Effective mass along ∇x from the ground state's density, in a body-centred tetragonal lattice with space group I422

In the infinite continuum, H = −∇² + (∇²√ρ)/√ρ has ground state √ρ, where

ρ = 1 − 0.35 C₁ − 0.5 C₂
C₁ = cos x cos z + cos y cos z
C₂ = sin 2x sin y sin z − sin x sin 2y sin z

The coordinates are the phases of the reciprocal basis vectors, in which ∇² = ∂x² + ∂y² + 0.25∂z². For small k along ∇x the lowest band is φ|k|². Bound φ = m/m*, which is also a mean-field condensate's superfluid fraction at this density.

Bounds and percentage ranges are rounded outwards (lower limits down, upper ones up). Percentages come from the printed numbers.

For periodic u, the state √ρ exp(iκ(x + u)) has energy κ²J, where J = ⟨ρ|∇(x + u)|²⟩ is a mean over the cell. The best u is exact to order κ², so φ = min J. Subdividing the cell proves 0.23 ≤ ρ ≤ 1.77, so φ ≥ 0.23. By Cauchy–Schwarz, any conserved current also gives a lower bound. A uniform one gives φ ≥ 1/⟨1/ρ⟩ ≥ 0.85, and straight streamlines (Leggett) the mean of each line's harmonic mean, φ ≥ 0.89. At fixed x, ρ averages to 1, so no u(x) improves on φ ≤ 1.

Any u has a residual r = ∇·ρ∇(x + u), and correcting it would lower J by exactly ⟨r (−∇·ρ∇)⁻¹ r⟩. Replacing ρ there by its extremes puts the minimum between J − R/0.23 and J − R/1.77, where R = ⟨r (−∇²)⁻¹ r⟩. These 24 waves are needed, with −∇²f = tf:

wave | t | mean square
f₁ = sin x cos z | 1.25 | 1/4
f₂ = cos 2x sin y sin z | 5.25 | 1/8
f₃ = cos x sin 2y sin z | 5.25 | 1/8
f₄ = sin x cos y | 2 | 1/4
f₅ = cos x sin y sin 2z | 3 | 1/8
f₆ = sin x cos y cos 2z | 3 | 1/8
f₇ = sin 2x | 4 | 1/2
f₈ = sin 2x cos 2z | 5 | 1/4
f₉ = sin 2y sin 2z | 5 | 1/4
f₁₀ = cos 2x sin 2y sin 2z | 9 | 1/8
f₁₁ = sin 3x cos y | 10 | 1/4
f₁₂ = sin x cos 3y | 10 | 1/4
f₁₃ = cos 3x sin y sin 2z | 11 | 1/8
f₁₄ = sin 3x cos y cos 2z | 11 | 1/8
f₁₅ = cos x sin 3y sin 2z | 11 | 1/8
f₁₆ = sin x cos 3y cos 2z | 11 | 1/8
f₁₇ = sin 4x | 16 | 1/2
f₁₈ = sin 4x cos 2z | 17 | 1/4
f₁₉ = sin 3x cos 3y | 18 | 1/4
f₂₀ = sin 3x cos 3y cos 2z | 19 | 1/8
f₂₁ = sin 4x cos 2y | 20 | 1/4
f₂₂ = sin 2x cos 4y | 20 | 1/4
f₂₃ = sin 4x cos 2y cos 2z | 21 | 1/8
f₂₄ = sin 2x cos 4y cos 2z | 21 | 1/8

∇x·∇C₁ = −f₁ and ∇x·∇C₂ = 2 f₂ − f₃. So u = 0 has r = 0.35 f₁ − f₂ + 0.5 f₃ and R = 0.35²×(1/4)/1.25 + 1²×(1/8)/5.25 + 0.5²×(1/8)/5.25 ≈ 0.05426, giving 0.764 ≤ φ ≤ 0.970, which gains nothing from below. Next vary u in f₁, f₂ and f₃.

−∇·(C₁∇f₁) = (1/2) f₄ + (3/4) f₆ + (1/2) f₇ + (5/8) f₈
−∇·(C₂∇f₁) = −(1/8) f₅ − (1/8) f₉ + (5/8) f₁₀ − (7/8) f₁₃
−∇·(C₁∇f₂) = (7/8) f₅ + (13/8) f₁₀ + (15/8) f₁₃
−∇·(C₂∇f₂) = (1/8) f₄ − (3/16) f₆ − (5/8) f₁₁ − (5/8) f₁₂ + (11/16) f₁₄ + (11/16) f₁₆ + f₁₇ − (17/16) f₁₈ + (9/8) f₁₉ − (19/16) f₂₀ − (5/4) f₂₁ + (21/16) f₂₃
−∇·(C₁∇f₃) = (7/8) f₅ + (9/8) f₉ + (13/8) f₁₀ + (15/8) f₁₅
−∇·(C₂∇f₃) = (1/8) f₄ − (3/16) f₆ − (1/4) f₇ + (5/16) f₈ + (5/8) f₁₁ − (5/8) f₁₂ − (11/16) f₁₄ + (11/16) f₁₆ − (9/8) f₁₉ + (19/16) f₂₀ + (5/4) f₂₂ − (21/16) f₂₄

With coefficients c₁, c₂ and c₃, J = 1 − 0.175 c₁ + 0.25 c₂ − 0.125 c₃ + 0.3125 c₁² + 0.65625 c₂² + 0.65625 c₃². Near its minimum, u = 0.28 f₁ − 0.19 f₂ + 0.1 f₃ has J ≈ 0.9458 and
r = −0.0025 f₂ − 0.025 f₃ + 0.043375 f₄ − 0.0450625 f₅ + 0.0819375 f₆ + 0.0365 f₇ + 0.076875 f₈ + 0.021875 f₉ + 0.0363125 f₁₀ + 0.090625 f₁₁ + 0.028125 f₁₂ − 0.2471875 f₁₃ − 0.0996875 f₁₄ + 0.065625 f₁₅ − 0.0309375 f₁₆ − 0.095 f₁₇ + 0.1009375 f₁₈ − 0.163125 f₁₉ + 0.1721875 f₂₀ + 0.11875 f₂₁ + 0.0625 f₂₂ − 0.1246875 f₂₃ − 0.065625 f₂₄.
Then R ≈ 0.00355 (its largest parts being 20% from f₁₃, 10% from f₁₉ and 8.3% from f₈), so 0.930 ≤ φ ≤ 0.944. The best u has the symmetry of ∇x·∇ρ, and all such waves up to a cutoff give:

symmetrized waves in u | J ≤ | φ ≥ | φ ≤ | width/(1 − φ) | time
14 with t ≤ 5.25 | 0.9446 | 0.9337 | 0.9432 | 16% | 0.9 ms
31 with t ≤ 10 | 0.9442 | 0.9346 | 0.9430 | 14% | 1 ms
76 with t ≤ 17.25 | 0.9429 | 0.9382 | 0.9423 | 7.0% | 10 ms
171 with t ≤ 29.25 | 0.94167 | 0.94115 | 0.94160 | 0.77% | 4 ms
380 with t ≤ 51 | 0.941539 | 0.941440 | 0.941526 | 0.15% | 21 ms

So 1.062105 ≤ m*/m ≤ 1.062203. Second order in ρ − 1 gives 1 − 0.05426, which is provably too high, by 7.2% to 7.4% of 1 − φ. Along ∇z, φ lies in [0.9838, 0.9839], so that direction is lighter.

Changing the modulation gives:

ρ | second order | certified φ
1 − 0.175 C₁ − 0.25 C₂ | 0.9864 | [0.9862, 0.9863]
1 − 0.5 C₂ | 0.9702 | [0.9681, 0.9682]
1 − 0.35 C₁ | 0.9755 | [0.9743, 0.9744]